Density inequalities against level counting for Ac

In atomic units and in the continuum, 89 electrons around a fixed charge 89 have H = Σ (pᵢ²/2 − 89/rᵢ) + Σ 1/rᵢⱼ, with 3916 pairs. Bound the lowest energy E.

Final and intermediate bounds are rounded outwards (lower ones down, upper ones up) unless marked ≈, with the constant K rounded down. Gaps come from the printed bounds.

1. No repulsion. The kinetic energy at density ρ is at least K∫ρ^(5/3) (Lieb–Thirring), with K = 2.23 (Frank, Hundertmark, Jex and Nam), and Kρ^(5/3) − Wρ ≥ −cW₊^(5/2) with c = 0.4(0.6/K)^(3/2). Here c ≤ 0.0559. Write 89/r = W + 89/0.46, so that W > 0 only for r < 0.46 and ∫W₊^(5/2) = (5π²/4)·89^(5/2)·√0.46 ≤ 625300. Then E ≥ −0.0559·625300 − 89·89/0.46 ≥ −52180.

2. Screening. By Lieb and Oxford, Σ 1/rᵢⱼ averages at least the Hartree energy D less 1.68∫ρ^(4/3). Since 1.68ρ^(4/3) ≤ 0.06ρ^(5/3) + 0.84²ρ/0.06, that costs 0.84²·89/0.06 ≤ 1047 and leaves K = 2.17, with c ≤ 0.0582. By convexity D ≥ ∫ρu/r − ½∫u′²dr for any u(r) with u(0) = 0.
Take u = 89 − 89(1 − x)² for x = r/0.4 below 1, and u = 89 beyond. Then (89 − u)/r = W, with W = 89(1 − x)²/r inside and W = 0 outside.
½∫u′²dr = (89²·4/3)/0.8 ≤ 13210 and ∫W₊^(5/2) = 4π·(512/693)·89^(5/2)·√0.4 ≤ 438800, so
E ≥ −0.0582·438800 − 13210 − 1047 ≥ −39800.
With u = 89 − 89/(1 + 3.8r)² the potential left over has rW = 89/(1 + 3.8r)².
½∫u′²dr = 2·89²·3.8/5 ≤ 12040 and ∫W₊^(5/2) = (35π²/32)·89^(5/2)/√3.8 ≤ 413900, so
E ≥ −0.0582·413900 − 12040 − 1047 ≥ −37180.

3. Counting levels instead. Without repulsion the electrons fill the shells −7921/(2n²) as 2, 8, 18, 32, 29, and E ≥ −(7921/2)·(2 + 8/4 + 18/9 + 32/16 + 29/25) ≥ −36280.

4. A trial state. For this bound, take the filling 1s² 2p⁶ 2s² 3d¹⁰ 3s² 3p⁶ 4f¹⁴ 4s² 4p⁶ 4d¹⁰ 5g¹⁸ 5s² 5p⁶ 5d³, which needn't be the atom's own. Average over determinants and drop exchange. By Newton's theorem each pair repels by at most ⟨1/r⟩ of its later member, so each subshell sees a point charge Z* and can be hydrogenic. Within a nodeless one there is a further factor 1 − C(4n, 2n)/16ⁿ, at most 5/8 for 1s, 0.73 for 2p, 0.78 for 3d, 0.81 for 4f and 0.83 for 5g. Some combination of hydrogenic 3d, 4d and 5d is orthogonal to the 3d and 4d already chosen, and serves as 5d with energy at most −Z*²/50; likewise for 2s, 3s, 3p, 4s, 4p, 4d, 5s and 5p.
1s²: Z* = 89 − 5/16 = 88.6875, energy −2·88.6875²/2 ≤ −7865
2p⁶: Z* = 89 − 2 − 2.5·0.73 = 85.175, energy −6·85.175²/8 ≤ −5441
2s²: Z* = 89 − 8 − 0.5 = 80.5, energy −2·80.5²/8 ≤ −1620
3d¹⁰: Z* = 89 − 10 − 4.5·0.78 = 75.49, energy −10·75.49²/18 ≤ −3165
3s²: Z* = 89 − 20 − 0.5 = 68.5, energy −2·68.5²/18 ≤ −521
3p⁶: Z* = 89 − 22 − 2.5 = 64.5, energy −6·64.5²/18 ≤ −1386
4f¹⁴: Z* = 89 − 28 − 6.5·0.81 = 55.735, energy −14·55.735²/32 ≤ −1359
4s²: Z* = 89 − 42 − 0.5 = 46.5, energy −2·46.5²/32 ≤ −135
4p⁶: Z* = 89 − 44 − 2.5 = 42.5, energy −6·42.5²/32 ≤ −338
4d¹⁰: Z* = 89 − 50 − 4.5 = 34.5, energy −10·34.5²/32 ≤ −371
5g¹⁸: Z* = 89 − 60 − 8.5·0.83 = 21.945, energy −18·21.945²/50 ≤ −173
5s²: Z* = 89 − 78 − 0.5 = 10.5, energy −2·10.5²/50 ≤ −4.4
5p⁶: Z* = 89 − 80 − 2.5 = 6.5, energy −6·6.5²/50 ≤ −5.0
5d³: Z* = 89 − 86 − 1 = 2, energy −3·2²/50 = −0.24
The sum is −22383.64, and rounding up, E ≤ −22380.

Result: −36280 ≤ E ≤ −22380. Relative to the trial state's total binding, 22380, the gaps are 133% (Lieb–Thirring), 77.8% (quadratic screening), 66.1% (algebraic screening) and 62.1% (bare shells). A numerical mean field gives −23720 (uncertified), 12560 above the lower bound and 1340 below the upper. Steps 1 and 3 bound the same operator, and step 1 is 15900 lower. With its radius retuned it scales as 1/K, so the semiclassical K = 2.871 would give −52180·2.23/2.871 ≈ −40500. Screening wins back 15000, which is less than that loss of 15900.

Second case. Density inequalities against level counting for Fm¹¹⁺. 89 electrons around a fixed charge 100 have H = Σ (pᵢ²/2 − 100/rᵢ) + Σ 1/rᵢⱼ, with 3916 pairs.

1. No repulsion. Here c ≤ 0.0559. Write 100/r = W + 100/0.4, so that W > 0 only for r < 0.4 and ∫W₊^(5/2) = (5π²/4)·100^(5/2)·√0.4 ≤ 780300. Then E ≥ −0.0559·780300 − 89·100/0.4 ≥ −65870.

2. Screening. By Lieb and Oxford, Σ 1/rᵢⱼ averages at least the Hartree energy D less 1.68∫ρ^(4/3). Since 1.68ρ^(4/3) ≤ 0.05ρ^(5/3) + 0.84²ρ/0.05, that costs 0.84²·89/0.05 ≤ 1256 and leaves K = 2.18, with c ≤ 0.0578. By convexity D ≥ ∫ρu/r − ½∫u′²dr for any u(r) with u(0) = 0.
Take u = 100 − 11x − 100(1 − x)² for x = r/0.4 below 1, and u = 89 beyond. Then (100 − u)/r = W + 11/0.4, with W = 100(1 − x)²/r inside and W ≤ 0 outside.
½∫u′²dr = (100²·4/3 − 2·11·100 + 11²)/0.8 ≤ 14070 and ∫W₊^(5/2) = 4π·(512/693)·100^(5/2)·√0.4 ≤ 587200, so
E ≥ −0.0578·587200 − 14070 − 89·11/0.4 − 1256 ≥ −51720.
Take u = 100 − 11x − 100(1 − x)⁴ for x = r/0.7 below 1, and u = 89 beyond. Then (100 − u)/r = W + 11/0.7, with W = 100(1 − x)⁴/r inside and W ≤ 0 outside.
½∫u′²dr = (100²·16/7 − 2·11·100 + 11²)/1.4 ≤ 14850 and ∫W₊^(5/2) = 4π·(524288/969969)·100^(5/2)·√0.7 ≤ 568300, so
E ≥ −0.0578·568300 − 14850 − 89·11/0.7 − 1256 ≥ −50360.

3. Counting levels instead. Without repulsion the electrons fill the shells −5000/n² as 2, 8, 18, 32, 29, and E ≥ −5000·(2 + 8/4 + 18/9 + 32/16 + 29/25) = −45800.

4. A trial state.
1s²: Z* = 100 − 5/16 = 99.6875, energy −2·99.6875²/2 ≤ −9937
2p⁶: Z* = 100 − 2 − 2.5·0.73 = 96.175, energy −6·96.175²/8 ≤ −6937
2s²: Z* = 100 − 8 − 0.5 = 91.5, energy −2·91.5²/8 ≤ −2093
3d¹⁰: Z* = 100 − 10 − 4.5·0.78 = 86.49, energy −10·86.49²/18 ≤ −4155
3s²: Z* = 100 − 20 − 0.5 = 79.5, energy −2·79.5²/18 ≤ −702
3p⁶: Z* = 100 − 22 − 2.5 = 75.5, energy −6·75.5²/18 ≤ −1900
4f¹⁴: Z* = 100 − 28 − 6.5·0.81 = 66.735, energy −14·66.735²/32 ≤ −1948
4s²: Z* = 100 − 42 − 0.5 = 57.5, energy −2·57.5²/32 ≤ −206
4p⁶: Z* = 100 − 44 − 2.5 = 53.5, energy −6·53.5²/32 ≤ −536
4d¹⁰: Z* = 100 − 50 − 4.5 = 45.5, energy −10·45.5²/32 ≤ −646
5g¹⁸: Z* = 100 − 60 − 8.5·0.83 = 32.945, energy −18·32.945²/50 ≤ −390
5s²: Z* = 100 − 78 − 0.5 = 21.5, energy −2·21.5²/50 ≤ −18
5p⁶: Z* = 100 − 80 − 2.5 = 17.5, energy −6·17.5²/50 ≤ −36
5d³: Z* = 100 − 86 − 1 = 13, energy −3·13²/50 ≤ −10
The sum is −29514, and rounding up, E ≤ −29510.

Result: −45800 ≤ E ≤ −29510. Relative to the trial state's total binding, 29510, the gaps are 123% (Lieb–Thirring), 75.3% (quadratic screening), 70.7% (quartic screening) and 55.2% (bare shells). A numerical mean field gives −31250 (uncertified). Steps 1 and 3 bound the same operator, and step 1 is 20070 lower. With its radius retuned it scales as 1/K, so the semiclassical K = 2.871 would give −65870·2.23/2.871 ≈ −51200. Screening wins back 15510, which is less than that loss of 20070.